Cutting a C₂₂H₁₂ hydrocarbon with two pentagons and four hexagons into fragments: lower bounds in the extended Hubbard model

The molecule is C₂₂H₁₂, with the SMILES C1=CC2=C3C(=C1)C=C1C4=CC=CC5=C4C(=CC=C5)C1=C3C=C2. Its 22 carbons, numbered in that order, have one π orbital each, and the 27 bonds are 1–2–3–4–5–6, 7–8–…–18, 19–20–21–22, 1–6, 3–22, 4–20, 5–7, 8–19, 9–14, 13–18 and 15–19. The Hamiltonian is H = −t Σ hᵢⱼ + U Σ nᵢ↑nᵢ↓ + V Σ (nᵢ − 1)(nⱼ − 1), where hᵢⱼ = Σσ (c†ᵢσ cⱼσ + h.c.) hops along a bond. Here t = 1, U = 12 and V = 1 on the bonds, so energies are in units of t.

We bound E₀, the lowest energy of this finite lattice model with 22 π electrons, using interacting pieces of at most six atoms.

Bounds are rounded outwards (lower ones down, upper ones up, after a tiny safety margin that can shift even round values). Gaps and percentages come from the printed numbers.

From above, the best determinant found, which breaks spin symmetry with |n↑ − n↓| up to 0.98, gives −4.328 and a matrix-product state of bond dimension 300 gives E₀ ≤ −6.115, with a hopping energy of −11.9. For a lower bound, put xᵢ = nᵢ − 1 and qᵢ = xᵢ²/2. Since Σxᵢ = 0, the on-site terms equal 12Σqᵢ, and any multiple μΣxᵢ can be subtracted. If H is cut into pieces, E₀ is at least the sum of their lowest eigenvalues, each taken over all electron numbers N and spins S (Anderson's bound).

Start with the bonds. Each term is shared equally among those of the 27 pieces that contain it. Here μ = 0. Like pieces share a row.

piece | how many | N, S | energy ≥
−h₁₂ + 6(q₁ + q₂) + x₁x₂ | 7 | 2, 0 | −0.7016
−h₂₃ + 6q₂ + 4q₃ + x₂x₃ | 10 | 2, 0 | −0.8285
−h₃₄ + 4(q₃ + q₄) + x₃x₄ | 10 | 2, 0 | −1.0001

So E₀ ≥ −7×0.7016 − 10×0.8285 − 10×1.0001 = −23.1972. The pieces' ground states disagree: ⟨q₃⟩ is 0.073 in {2, 3} but 0.100 in {3, 4} (the trial state has 0.026). Moving a little of a term to the piece where it contributes the higher energy raises the sum.

The next table tunes the shares, then adds a free-electron piece that spans the whole graph (its minimum is −Σ|one-electron levels|), and then lets overlapping pieces trade terms Sᵢ·Sⱼ, xᵢxⱼ and longer hops that cancel in the sum. Each entry has its own tuned μ.

pieces | how many | atoms in each | equal | tuned | free piece | trades | gap/hopping energy | seconds
bonds | 27 | 2 | −23.20 | −22.82 | −20.73 | −20.73 | 123% | 8.6
stars (an atom and its neighbours) | 22 | 3–4 | −11.61 | −8.02 | −8.02 | −7.91 | 15% | 25
connected triples | 42 | 3 | −13.34 | −10.31 | −10.31 | −10.28 | 35% | 50
pentagons and hexagons | 6 | 5–6 | −9.01 | −8.78 | −8.78 | −8.76 | 22% | 22
bonds with all their neighbours | 27 | 4–6 | −10.70 | −7.20 | −7.20 | −6.81 | 5.8% | 260

For the bonds with all their neighbours, the three steps remove 76%, 0% and 9% of the equal shares' gap. The stars end above the pentagons and hexagons, although the latter have up to six atoms.

Here is a whole certificate on the pentagons and hexagons, with the shares from the column “tuned” rounded. Here μ = 0. A piece's slack is its mean in the trial state less its bound.

piece | copies | N, S | energy ≥ | slack
−(h₁₂ + h₁₆ + h₂₃ + h₅₆) − 0.3h₃₄ − 0.8h₄₅ + 12(q₁ + q₂ + q₆) + 5.6q₃ + 6.8q₄ + 6q₅ + 0.1x₄ + x₁x₂ + x₁x₆ + x₂x₃ + x₅x₆ + 3.4x₃x₄ − 1.4x₄x₅ | 1 | 6, 0 | −1.537 | 0.291
−0.7h₃₄ − (h₃,₂₂ + h₂₀,₂₁ + h₂₁,₂₂) − 0.6h₄,₂₀ + 6.4q₃ + 0.9q₄ + 3.2q₂₀ + 12(q₂₁ + q₂₂) − 0.2x₄ − 2.4x₃x₄ + x₃x₂₂ + x₂₀x₂₁ + x₂₁x₂₂ − 2.1x₄x₂₀ | 1 | 5, 1/2 | −1.358 | 0.430
−0.2h₄₅ − 0.4h₄,₂₀ − (h₅₇ + h₇₈ + h₁₉,₂₀) − 0.3h₈,₁₉ + 4.3q₄ + 6(q₅ + q₁₉) + 12q₇ + 3.7q₈ + 8.8q₂₀ + 0.1x₄ + 2.4x₄x₅ + 3.1x₄x₂₀ + x₅x₇ + x₇x₈ + x₁₉x₂₀ + 1.4x₈x₁₉ | 1 | 6, 0 | −1.482 | 0.507
−(h₈₉ + h₁₅,₁₉) − 0.7h₈,₁₉ − 0.8(h₉,₁₄ + h₁₄,₁₅) + 8.3q₈ + 8.1q₉ + 2.7q₁₄ + 9.1q₁₅ + 6q₁₉ − 0.2x₁₄ + x₈x₉ + x₁₅x₁₉ − 0.4x₈x₁₉ − 1.1x₉x₁₄ − 0.5x₁₄x₁₅ | 1 | 5, 1/2 | −1.447 | 0.843
−(h₉,₁₀ + h₁₀,₁₁ + h₁₁,₁₂ + h₁₂,₁₃) − 0.2h₉,₁₄ − 0.5h₁₃,₁₄ + 3.9q₉ + 12(q₁₀ + q₁₁ + q₁₂) + 6q₁₃ + 4.8q₁₄ + 0.1x₁₄ + x₉x₁₀ + x₁₀x₁₁ + x₁₁x₁₂ + x₁₂x₁₃ + 2.1x₉x₁₄ + 0.4x₁₃x₁₄ | 1 | 6, 0 | −1.461 | 0.293
−0.5h₁₃,₁₄ − (h₁₃,₁₈ + h₁₅,₁₆ + h₁₆,₁₇ + h₁₇,₁₈) − 0.2h₁₄,₁₅ + 6q₁₃ + 4.5q₁₄ + 2.9q₁₅ + 12(q₁₆ + q₁₇ + q₁₈) + 0.1x₁₄ + 0.6x₁₃x₁₄ + x₁₃x₁₈ + x₁₅x₁₆ + x₁₆x₁₇ + x₁₇x₁₈ + 1.5x₁₄x₁₅ | 1 | 6, 0 | −1.505 | 0.310

So E₀ ≥ −1.537 − 1.358 − 1.482 − 1.447 − 1.461 − 1.505 = −8.790. The slacks add up to 2.674, which is this certificate's gap up to rounding, and 32% of that lies in the piece on {8, 9, 14, 15, 19}. The best entry in the table of all the cuts gives −6.81 ≤ E₀ ≤ −6.115.